Bound states of a network with eight attractive vertices and three leads

The wires are AB, BD, BF, CF, DG, GH of length 1; BC, CE, EI, HI of length 2. Half-infinite leads start at B, E and I. A continuous ψ has the energy ∫ψ′² + Σαψ(vertex)², with α = −2 at A, B, C, D, F, G, H and I; α = 0 at E. Count the levels λ = −κ² below the continuum, and bound them.

Bounds on λ and κ are rounded outwards (lower ones down, upper ones up), and for the supersolution κ coth κℓ is rounded down and κ/sinh κℓ up. Percentages and factors come from the printed bounds, and are rounded up.

For given vertex values, named after the vertices, the least energy is approached with ψ linear on the wires and nearly constant on the leads:

−A² + 3B²/2 + E² − H²/2 − I² − 2AB − BC − 2BD − 2BF − CE − 2CF − 2DG − EI − 2GH − HI
= −(A + B)² + (E − C/2 − I/2)² − (1/2)(H + 2G + I)² + 2(G − D/2 + I/2)² − (1/2)(D + 2B − I)² − (3/4)(I + 4B/3 + C/3)² + (35/6)(B − C/35 − 6F/35)² − (6/35)(C + 6F)² + 6F².

With five negative squares, there are exactly five negative levels.

Cutting every wire at its midpoint lowers all levels, and forcing ψ = 0 at a vertex's neighbours raises the lowest. Either way, each attractive vertex is left at the centre of a star, whose κ solves one equation.

vertex | cut star | pinned star
A | κ[tanh(κ/2)] = 2, κ ≤ 2.4 | κ[coth(κ)] = 2, κ ≥ 1.91
B | κ[1 + 3 tanh(κ/2) + tanh(κ)] = 2, κ ≤ 0.743 | unbound: Σ1/ℓ = 7/2 ≥ 2
C | κ[tanh(κ/2) + 2 tanh(κ)] = 2, κ ≤ 1.005 | unbound: Σ1/ℓ = 2 ≥ 2
D, F, G | κ[2 tanh(κ/2)] = 2, κ ≤ 1.544 | unbound: Σ1/ℓ = 2 ≥ 2
H | κ[tanh(κ/2) + tanh(κ)] = 2, κ ≤ 1.362 | κ[coth(κ) + coth(2κ)] = 2, κ ≥ 0.742
I | κ[1 + 2 tanh(κ)] = 2, κ ≤ 0.843 | κ[1 + 2 coth(2κ)] = 2, κ ≥ 0.583

So −5.76 ≤ λ₁ ≤ −3.64.

For given vertex values, the least energy plus κ²∫ψ² is a quadratic form. Its matrix Q has the diagonal α + κ×(leads) + Σκ coth κℓ and the off-diagonals −κ/sinh κℓ. At κ = 1.97, (κ coth κℓ, κ/sinh κℓ) is (2.048, 0.561) for ℓ = 1; (1.971, 0.077) for ℓ = 2. Rounded down and applied to (24, 2, 1, 1, 1, 1, 1, 1, 1), Q gives

A: 0.048×24 − 0.561×2 = 0.03
B: 8.085×2 − 0.561×(24 + 1 + 1) − 0.077×1 = 1.507
C: 3.990×1 − 0.077×(2 + 1) − 0.561×1 = 3.198
D: 2.096×1 − 0.561×(2 + 1) = 0.413
E: 5.912×1 − 0.077×(1 + 1) = 5.758
F: 2.096×1 − 0.561×(2 + 1) = 0.413
G: 2.096×1 − 0.561×(1 + 1) = 0.974
H: 2.019×1 − 0.561×1 − 0.077×1 = 1.381
I: 3.912×1 − 0.077×(1 + 1) = 3.758

Such a positive vector with no negative row (a supersolution) makes Q positive semidefinite, so λ₁ ≥ −3.8809. In general Q has one negative pivot for each level below −κ². Take the pivots from A to I.

At κ = 1.962 they are 0.041, 0.345, 3.95, 1.16, 5.89, 0.286, 1.09, 1.71, 3.88, and at 1.961 the negative one is F's −30, so −3.8495 ≤ λ₁ ≤ −3.8455.
At κ = 1.375 they are −0.437, 6.71, 2.33, 1.04, 4.13, 0.786, 0.592, 0.017, 0.255, and at 1.374 the negative ones are A's −0.44 and I's −1.1, so −1.8907 ≤ λ₂ ≤ −1.8878.
At κ = 1.049 they are −0.658, 5.22, 1.49, 0.549, 3.17, −0.022, 2.10, 0.090, 0.719, and at 1.048 the negative ones are A's −0.66, F's −0.025 and I's −0.20, so −1.1005 ≤ λ₃ ≤ −1.0983.
At κ = 0.768 they are −0.811, 4.20, 0.846, 0.175, 2.31, −1.51, −2.84, 0.322, 0.0010, and at 0.767 the negative ones are A's −0.81, F's −1.5, G's −2.9 and I's −0.0062, so −0.5899 ≤ λ₄ ≤ −0.5882.
At κ = 0.407 they are −0.945, 3.18, 0.203, −0.282, 0.954, −4.19, 8.48, −0.451, 0.00014, and at 0.406 the negative ones are A's −0.95, D's −0.28, F's −4.2, H's −0.45 and I's −0.0032, so −0.16565 ≤ λ₅ ≤ −0.16483.

Against those upper bounds, κ² of the deepest cut stars overstates the binding energies by at most 50%, 27%, a factor of 2.2, a factor of 4.1 and a factor of 12, and the supersolution, with κ set just above the numerical ground state's, overstates the first by at most 0.93%.

With R the inverse of the zero-energy form's matrix, changing one α by −1/Rᵥᵥ makes that form singular, and a level passes through zero.

vertex | α | Rᵥᵥ | the count becomes
A | −2 | −5/6 | 4 for α ≥ −4/5
B | −2 | 1/6 | 6 for α < −8
C | −2 | 1/6 | 6 for α < −8
D | −2 | −11/6 | 4 for α ≥ −16/11 ≈ −1.45
E | 0 | 5/6 | 6 for α < −6/5
F | −2 | 1/6 | 6 for α < −8
G | −2 | 1/6 | 6 for α < −8
H | −2 | −11/6 | 4 for α ≥ −16/11 ≈ −1.45
I | −2 | −7/6 | 4 for α ≥ −8/7 ≈ −1.14